A sum of squares for the XYZ model on an open chain of four sites

Each site has a spin ½ with Pauli matrices X, Y, Z, and a string is a product of these. Enclose the lowest eigenvalue E₀ of
  (a) H = −2X₁X₂ − 2X₂X₃ − 2X₃X₄ + 3Y₁Y₂ + 3Y₂Y₃ + 3Y₃Y₄ + 2Z₁Z₂ + 2Z₂Z₃ + 2Z₃Z₄
  (b) H = 2X₁X₂ + 2X₂X₃ + 2X₃X₄ + 3Y₁Y₂ + Y₂Y₃ + 3Y₃Y₄ + 3Z₁Z₂ + 3Z₂Z₃ + 3Z₃Z₄
  (c) H = −2X₁X₂ − 2X₂X₃ − 2X₃X₄ − 3Y₁Y₂ − 3Y₂Y₃ − 3Y₃Y₄ + 2Z₁Z₂ + 2Z₂Z₃ + 2Z₃Z₄

Bounds are rounded outwards (lower ones down, upper ones up). Unless stated otherwise, percentages come from the rounded numbers as printed.

(a) Giving each term its own lowest eigenvalue, E₀ ≥ −21. The aim is to write the energy as a constant plus squares A†A, whose means cannot be negative. H is unchanged by the site permutation (1 4)(2 3). Average the ground state over the group that this generates, and write ≃ between operators that then have equal means. Then H ≃ −4X₁X₂ − 2X₂X₃ + 6Y₁Y₂ + 3Y₂Y₃ + 4Z₁Z₂ + 2Z₂Z₃. In A†A, two strings with real coefficients leave a cross term only if they commute, and a relative factor i reverses that. Take
  A₁ = 1 − X₂X₃ + Y₂Y₃ + Z₂Z₃
    A₁² = 4 − 4X₂X₃ + 4Y₂Y₃ + 4Z₂Z₃
  A₂ = Y₃ + Y₄ + iZ₃X₄ + iX₃Z₄
    A₂†A₂ = 4 + 4Y₃Y₄ − 4X₃X₄ + 4Z₃Z₄ ≃ 4 + 4Y₁Y₂ − 4X₁X₂ + 4Z₁Z₂
Let W = A₁² + 2A₂†A₂, and compare it with the energy term by term:
operator | coefficient in W | in 2H
X₁X₂ | 2·(−4) = −8 | −8
X₂X₃ | −4 | −4
Y₁Y₂ | 2·4 = 8 | 12
Y₂Y₃ | 4 | 6
Z₁Z₂ | 2·4 = 8 | 8
Z₂Z₃ | 4 | 4
1 | 4 + 2·4 = 12 | 0
So 2H ≃ W − 12 + 4Y₁Y₂ + 2Y₂Y₃. As ⟨W⟩ ≥ 0 and no string's mean exceeds 1 in size, E₀ ≥ (−12 − 4 − 2)/2 = −9.

For an upper bound, take the uniform mixture with Y₁Y₂ = Y₂Y₃ = Y₃Y₄ = −1. Only products of the fixed strings have nonzero means, so ⟨X₁X₂⟩ = ⟨X₂X₃⟩ = ⟨X₃X₄⟩ = ⟨Z₁Z₂⟩ = ⟨Z₂Z₃⟩ = ⟨Z₃Z₄⟩ = 0. This gives ⟨H⟩ = 3·(−1) + 3·(−1) + 3·(−1) = −9. The bounds meet, so E₀ = −9.

(b) Term by term, E₀ ≥ −22. Average as before. Then H ≃ 4X₁X₂ + 2X₂X₃ + 6Y₁Y₂ + Y₂Y₃ + 6Z₁Z₂ + 3Z₂Z₃. Take
  A₁ = 10 + 2X₂X₃ + 6Y₃Y₄ + 3Z₂Z₃ + 3Z₃Z₄
    A₁² = 158 + 40X₂X₃ + 120Y₃Y₄ + 60Z₂Z₃ + 60Z₃Z₄ − 12Y₂Y₃ − 36X₃X₄ + 18Z₂Z₄ ≃ 158 + 40X₂X₃ + 120Y₁Y₂ + 60Z₂Z₃ + 60Z₁Z₂ − 12Y₂Y₃ − 36X₁X₂ + 18Z₁Z₃
  A₂ = 8X₂X₃ − 2Z₂Z₃ + iZ₁X₂Y₃ + 7X₂X₄
    A₂†A₂ = 118 + 32Y₂Y₃ − 16Z₁Z₃ + 112X₃X₄ ≃ 118 + 32Y₂Y₃ − 16Z₁Z₃ + 112X₁X₂
Let W = A₁² + A₂†A₂:
operator | in W | in 20H
X₁X₂ | −36 + 112 = 76 | 80
X₂X₃ | 40 | 40
Y₁Y₂ | 120 | 120
Y₂Y₃ | −12 + 32 = 20 | 20
Z₁Z₂ | 60 | 120
Z₂Z₃ | 60 | 60
Z₁Z₃ | 18 − 16 = 2 | 0
1 | 158 + 118 = 276 | 0
So 20H ≃ W − 276 + 4X₁X₂ + 60Z₁Z₂ − 2Z₁Z₃. Thus E₀ ≥ (−276 − 4 − 60 − 2)/20 = −171/10 = −17.1.

For an upper bound, start from the state with X₁X₂ = Z₁Z₂ = Z₃Z₄ = Y₃Y₄ = −1. With c = cos θ and s = sin θ, U = exp(iθG/2) has U†PU = cP + i·sPG if P anticommutes with G. Apply U in turn for
  G = X₁Y₂Z₃, c₁ = 24/25, s₁ = 7/25
  G = Z₁Y₂X₃, c₂ = 40/41, s₂ = −9/41
Only products of the fixed strings have nonzero means in the starting state, so ⟨X₁X₂⟩ = ⟨X₃X₄⟩ = −c₁ = −24/25, ⟨X₂X₃⟩ = s₂ = −9/41, ⟨Y₁Y₂⟩ = ⟨Y₃Y₄⟩ = −c₁c₂ = −192/205, ⟨Y₂Y₃⟩ = s₁s₂ = −63/1025, ⟨Z₁Z₂⟩ = ⟨Z₃Z₄⟩ = −c₂ = −40/41, ⟨Z₂Z₃⟩ = −s₁ = −7/25. This gives ⟨H⟩ = 2·(−24/25) + 2·(−9/41) + 2·(−24/25) + 3·(−192/205) − 63/1025 + 3·(−192/205) + 3·(−40/41) + 3·(−7/25) + 3·(−40/41) = −3414/205 ≤ −16.6536.

Hence −17.1 ≤ E₀ ≤ −16.6536, a gap of 2.7% of the trial energy's depth below the spectrum's mean (at 0). Numerically (uncertified) E₀ ≈ −16.7406, so the lower bound has 81% of the slack. Of the unrounded lower bound's slack in the ground state, in shares rounded to add up, the squares in turn hold 20%, 32%, and the leftover terms 48%.

(c) Term by term, E₀ ≥ −21. Average as before. Then H ≃ −4X₁X₂ − 2X₂X₃ − 6Y₁Y₂ − 3Y₂Y₃ + 4Z₁Z₂ + 2Z₂Z₃. Take
  A₁ = 2X₂X₃ − 8Y₂Y₃ − 2Z₂Z₃ + 7Y₂Y₄
    A₁² = 121 + 32Z₂Z₃ + 8Y₂Y₃ − 32X₂X₃ − 112Y₃Y₄ ≃ 121 + 32Z₂Z₃ + 8Y₂Y₃ − 32X₂X₃ − 112Y₁Y₂
  A₂ = 3X₂X₃ + 7Z₂Z₃ − 3iX₁Y₂Z₃ + 3Z₁Z₃
    A₂†A₂ = 76 − 42Y₂Y₃ − 42X₁X₂ + 42Z₁Z₂ + 18Y₁Y₂
Let W = 3A₁² + 4A₂†A₂:
operator | in W | in 48H
X₁X₂ | 4·(−42) = −168 | −192
X₂X₃ | 3·(−32) = −96 | −96
Y₁Y₂ | 3·(−112) + 4·18 = −264 | −288
Y₂Y₃ | 3·8 + 4·(−42) = −144 | −144
Z₁Z₂ | 4·42 = 168 | 192
Z₂Z₃ | 3·32 = 96 | 96
1 | 3·121 + 4·76 = 667 | 0
So 48H ≃ W − 667 − 24X₁X₂ − 24Y₁Y₂ + 24Z₁Z₂. Thus E₀ ≥ (−667 − 24 − 24 − 24)/48 = −739/48 ≥ −15.3959.

For an upper bound, take these blocks side by side (unnormalized, with Z = 1 on ↑):
  |↑↓⟩ + |↓↑⟩ on sites 1 and 2, with ⟨X₂⟩ = ⟨Y₂⟩ = ⟨Z₂⟩ = 0, ⟨X₁X₂⟩ = ⟨Y₁Y₂⟩ = 1, ⟨Z₁Z₂⟩ = −1
  |↑↓⟩ + |↓↑⟩ on sites 3 and 4, with ⟨X₃⟩ = ⟨Y₃⟩ = ⟨Z₃⟩ = 0, ⟨X₃X₄⟩ = ⟨Y₃Y₄⟩ = 1, ⟨Z₃Z₄⟩ = −1
A term's mean is the product of its parts' means in the blocks. This gives ⟨H⟩ = −2 − 2 − 3 − 3 + 2·(−1) + 2·(−1) = −14.

Hence −15.3959 ≤ E₀ ≤ −14, a gap of 10% of the trial energy's depth below the spectrum's mean (at 0). Numerically E₀ ≈ −15.1493, so the upper bound has 82% of the slack. The squares hold 16%, 26%, and the leftover terms 58%.